Two-orbital bosons with pair exchange on the chain at filling 1/2

Each site of the infinite chain holds any number of bosons a and b, with n = n_a + n_b. A site has 2 neighbours.
H = −Σ_⟨ij⟩ K_ij + Σ u_i, with K_ij = a_i†a_j + b_i†b_j + h.c. and u = 7.2n(n − 1) − 1.2(a†² + b†²)(a² + b²).
Bound e, the lowest energy per site at mean density ⟨n⟩ = 1/2.

Bounds and percentage ranges are rounded outwards (lower ends down, upper ends up). Gaps and other percentages come from the printed numbers.

Anderson's bound writes H as a sum of overlapping cluster Hamiltonians h, each at least its lowest level. Single bonds need no chemical potential here. Each h conserves N = Σ n, so small N can be diagonalized (levels at or near the minimum are rounded down, to certified floors). For the tail of large N, h is bounded by a sum of one-site floors, since ±K_ij ≤ n_i + n_j, and (a†² + b†²)(a² + b²) ≤ n² gives u ≥ −7.2n + 6n².
A bond has h = −K₁₂ + ½(u₁ + u₂). On |b, b⟩, |a, b⟩, |a, a⟩, |b², 0⟩, |ab, 0⟩, |a², 0⟩ (symmetrized) it is [0, 0, 0, −2, 0, 0; 0, 0, 0, 0, −2, 0; 0, 0, 0, 0, 0, −2; −2, 0, 0, 6, 0, −1.2; 0, −2, 0, 0, 7.2, 0; 0, 0, −2, −1.2, 0, 6]. For N = 0…2 the lowest levels are 0, −1.0001, −0.724. For whole n the floor is 3n² − 4.6n ≥ 5n − 7.2 on each end, so h ≥ 5N − 14.4, which is at least 0.6 from N = 3 on. So e ≥ −1.0001 ≥ −1.001.

For the star of bonds around a site, let h be 0.52u + 0.33n at the centre, plus the mean of 0.48u + 0.32n − K over its 2 neighbours. For N = 0…3 the lowest levels are 0, −0.467, −0.4689, 0.111. For whole n the floor is 3.12n² − 4.414n ≥ 2.3n − 3.594 on the centre and 1.44n² − 2.068n ≥ 2.3n − 2.976 on each of 2 tips, so h ≥ 2.3N − 9.546, which is at least −0.346 from N = 4 on. The stars add up to H with u replaced by u + 0.65n, so e ≥ −0.325 − 0.4689 ≥ −0.794.

Trial states bound e from above. The best Gutzwiller product of one-site states that was found has probabilities P(0), P(1), … ≈ 0.508, 0.484, 0.008, <0.001, … with a condensate amplitude of 0.58. From its unrounded amplitudes, on-site energy 0.089 and hopping −0.679 give e ≤ −0.590. Products of clusters of 2 sites, holding 1/2 of the bonds, give −0.637. Matrix-product states of bond dimension 2, 4, 8 and 12 give −0.698, −0.710, −0.713 and −0.714.

In the table, a cluster's bonds first have equal weights within a class, each with its share of its ends. Then each u, n and bond gets its own weight. The chemical potential is optimized for every entry. Sectors up to the listed N are certified one by one, on symmetric states, which hold the lowest level by Perron–Frobenius. Gaps from the reweighted bounds to −0.714 are relative to T = 0.781, the size of the hopping energy in the matrix-product state.
clusters | sites | N ≤ | states in the largest sector | e ≥ (equal) | e ≥ (reweighted) | gap | seconds
bonds | 2 | 18 | 670 | −1.001 | −1.001 | 37% | 0.2
stars | 3 | 5 | 136 | −0.794 | −0.794 | 10% | 0.1
4 consecutive sites | 4 | 6 | 868 | −0.810 | −0.790 | 9.7% | 0.3
5 consecutive sites | 5 | 8 | 12246 | −0.760 | −0.750 | 4.6% | 1
6 consecutive sites | 6 | 9 | 83980 | −0.768 | −0.747 | 4.2% | 28

Once averaged over the lattice's symmetries, a state has the same ⟨n⟩, ⟨u⟩ and ⟨K⟩ throughout each class, and reweighting exploits that. The optimum of the equally weighted 6 consecutive sites has these uncertified averages:
part | averages | its best share of the class's u or K
α: 2 sites of degree 1 | ⟨n⟩ = 0.50, ⟨u⟩ = 0.034 | 0.07
β: 2 sites of degree 2 | ⟨n⟩ = 0.51, ⟨u⟩ = 0.063 | 0.33
γ: 2 sites of degree 2 | ⟨n⟩ = 0.49, ⟨u⟩ = 0.062 | 0.60
2 bonds α–β | ⟨K⟩ = 0.92 | 0.17
2 bonds β–γ | ⟨K⟩ = 0.72 | 0.50
1 bond γ–γ | ⟨K⟩ = 0.84 | 0.33
After reweighting, ⟨u⟩ = 0.063 to 0.065 on sites and ⟨K⟩ = 0.81 on bonds. Leaving the weights of n, of u or of the bonds unoptimized gives −0.749, −0.754 or −0.766. With all weights free, also making equivalent sites agree on every P(n) up to n = 4 adds nothing visible. Thus −0.747 ≤ e ≤ −0.714, and the Gutzwiller bound is too high by 15% to 21% of T.

With the hopping scaled by s, using reweighted 5 consecutive sites:
s | e ≥ | Gutzwiller e ≤
1/4 | −0.173 | −0.130
1/2 | −0.357 | −0.272
3/4 | −0.549 | −0.425
5/4 | −0.957 | −0.764
3/2 | −1.169 | −0.948
2 | −1.608 | −1.339
As e is concave in s, the true hopping energy at s = 1 is at least (−1.608 + 0.714)/1 = −0.894 and at most (−0.714 + 0.173)/0.75 < −0.721.